23 + 4 unequal charges on the sphere S² with the inverse-cube repulsion 1/r³

27 classical particles lie on the unit sphere in ℝ³: 23 of kind A with charge q = 1 and 4 of kind B with charge q = 3. A pair at chord distance r has the energy qq′ times 1/r³. Enclose the lowest total energy E₀.

Bounds are rounded outwards (lower ones down, upper ones up). Unless stated otherwise, gaps come from the printed bounds.

With t = x·y = 1 − r²/2, two unit charges have f(t) = 1/(2 − 2t)^(3/2). The zonal polynomials of S² are P₁ = t, P₂ = (3t² − 1)/2, P₃ = (5t³ − 3t)/2, P₄ = (35t⁴ − 30t² + 3)/8, … By the addition theorem, Σ_ij z_i z_j P_k(t_ij) ≥ 0 for any weights z.

First take z = q. Then any h = Σ c_k P_k ≤ f with c₁, c₂, … ≥ 0 gives E₀ ≥ [1225c₀ − 59h(1)]/2, as Σq = 35 and Σq² = 59. That is the Delsarte–Yudin problem for M = 1225/59 ≈ 20.763 equal particles. If their low multipoles vanished, a particle's partners would have Σ t^j = M⟨t^j⟩ − 1, with the uniform average ⟨t^j⟩, that is −1, 5.9209, −1, 3.1525, −1, 1.9661, … The best h of degree m touches f at the nodes t of their Gauss or Radau rule, with weights w, and proves 29.5 Σ w f. The table skips some m, and uses the unrounded t and w.
m | t (w) | f(t) | lower bound
1 | −0.051 (19.76) | 0.3283 | 191
2 | −1 (4.9), 0.262 (14.86) | 0.1250, 0.5580 | 262
3 | −0.605 (9.72), 0.485 (10.05) | 0.1739, 0.9578 | 333
4 | −1 (2.13), −0.344 (9.86), 0.581 (7.77) | 0.1250, 0.2269, 1.306 | 373.2
5 | −0.799 (5.16), −0.099 (8.44), 0.643 (6.16) | 0.1466, 0.3067, 1.657 | 399.7
7 | −0.948 (1.71), −0.596 (5.49), 0.036 (7.12), 0.667 (5.45) | 0.1301, 0.1753, 0.3738, 1.843 | 409.4

A single h touches f at the same t for all pairs, whatever their charges. Instead give pairs of the kinds a and b their own h_ab = c_ab + Σ G_k[a, b] P_k ≤ f. If the matrices G_k are positive semidefinite, each multipole term T_k = ½ Σ_ij q_i q_j G_k[a_i, a_j] P_k(t_ij) is nonnegative, and E is a constant plus Σ_pairs qq′(f − h_ab) + Σ T_k. A certificate of degree 4, checked in interval arithmetic, is
h_AA = 0.8959 + 1.824 P₁ + 1.735 P₂ + 1.255 P₃ + 0.573 P₄
h_AB = 0.8316 + 1.494 P₁ + 1.28 P₂ + 0.782 P₃ + 0.288 P₄
h_BB = 0.7488 + 1.224 P₁ + 0.945 P₂ + 0.491 P₃ + 0.145 P₄
The G_k pass an exact positivity test, with determinants 0.00054, 0.0012, 0.0047, 0.00014. The constant is qq′c_ab for each pair, less ½q² Σ_k G_k[a, a] for each particle:
E₀ ≥ 253 × 0.8959 + 276 × 0.8316 + 54 × 0.7488 − 11.5 × 5.387 − 18 × 2.805 = 384.179.

Semidefinite programs give the best certificates. The middle columns are the dual optimum's nearest shell with at least 0.05 partners, as t (partners), and are uncertified.
degree | A around A | A around B | B around B | lower bound | seconds
1 | −0.012 (22) | −0.069 (23) | −0.13 (3) | 191 | 0.06
2 | 0.313 (15.99) | 0.236 (18.61) | 0.15 (1.74) | 264 | 0.09
4 | 0.648 (8.62) | 0.545 (8.89) | 0.415 (1.47) | 384.5 | 0.1
6 | 0.755 (5.17) | 0.627 (7.62) | 0.433 (0.5) | 437.9 | 0.2
9 | 0.773 (4.29) | 0.671 (6.64) | −0.011 (1.24) | 450.95 | 0.3
15 | 0.775 (4.21) | 0.67 (6.65) | −0.012 (1.49) | 451.41 | 0.5
24 | 0.775 (4.21) | 0.671 (6.64) | −0.013 (1.62) | 451.42 | 0.9

The best of 800 numerical descents (point group C2v) has its nearest pairs in these ranges (up to four in a row).
pairs | t (partners) | energy of all such pairs
A around A | 0.81 to 0.76 (3.39), 0.7 to 0.68 (0.52), 0.61 (0.35), 0.5 (0.52) | 233.61
A around B | 0.69 to 0.62 (7), 0.22 (1.5), 0.15 to 0.08 (4.5), −0.13 (0.5) | 206.39
B around B | −0.03 (2), −0.9 (0.5), −0.97 (0.5) | 14.56
So 451.42 ≤ E₀ ≤ 454.56. Relative to the upper bound, the gap is 9.9% with a single h of degree 7, and with matrices 58% at degree 1, 42% at 2, 15% at 4, 3.7% at 6, 0.79% at 9, 0.69% at 15 and 0.69% at 24.

From unrounded values, the last gap comes from f − h on AA pairs (50%), T₈ (12%), f − h on AB pairs (6%), T₁₂ (6%) and other terms, each no larger (26% in all). In the degree-24 certificate, the top eigenvectors of G₁, G₂, …, times the charges, weight a B 2.16, 1.91, 1.63, 1.31, 0.93, 0.49, −0.07, −0.9 times as much as an A, against the charge ratio 3.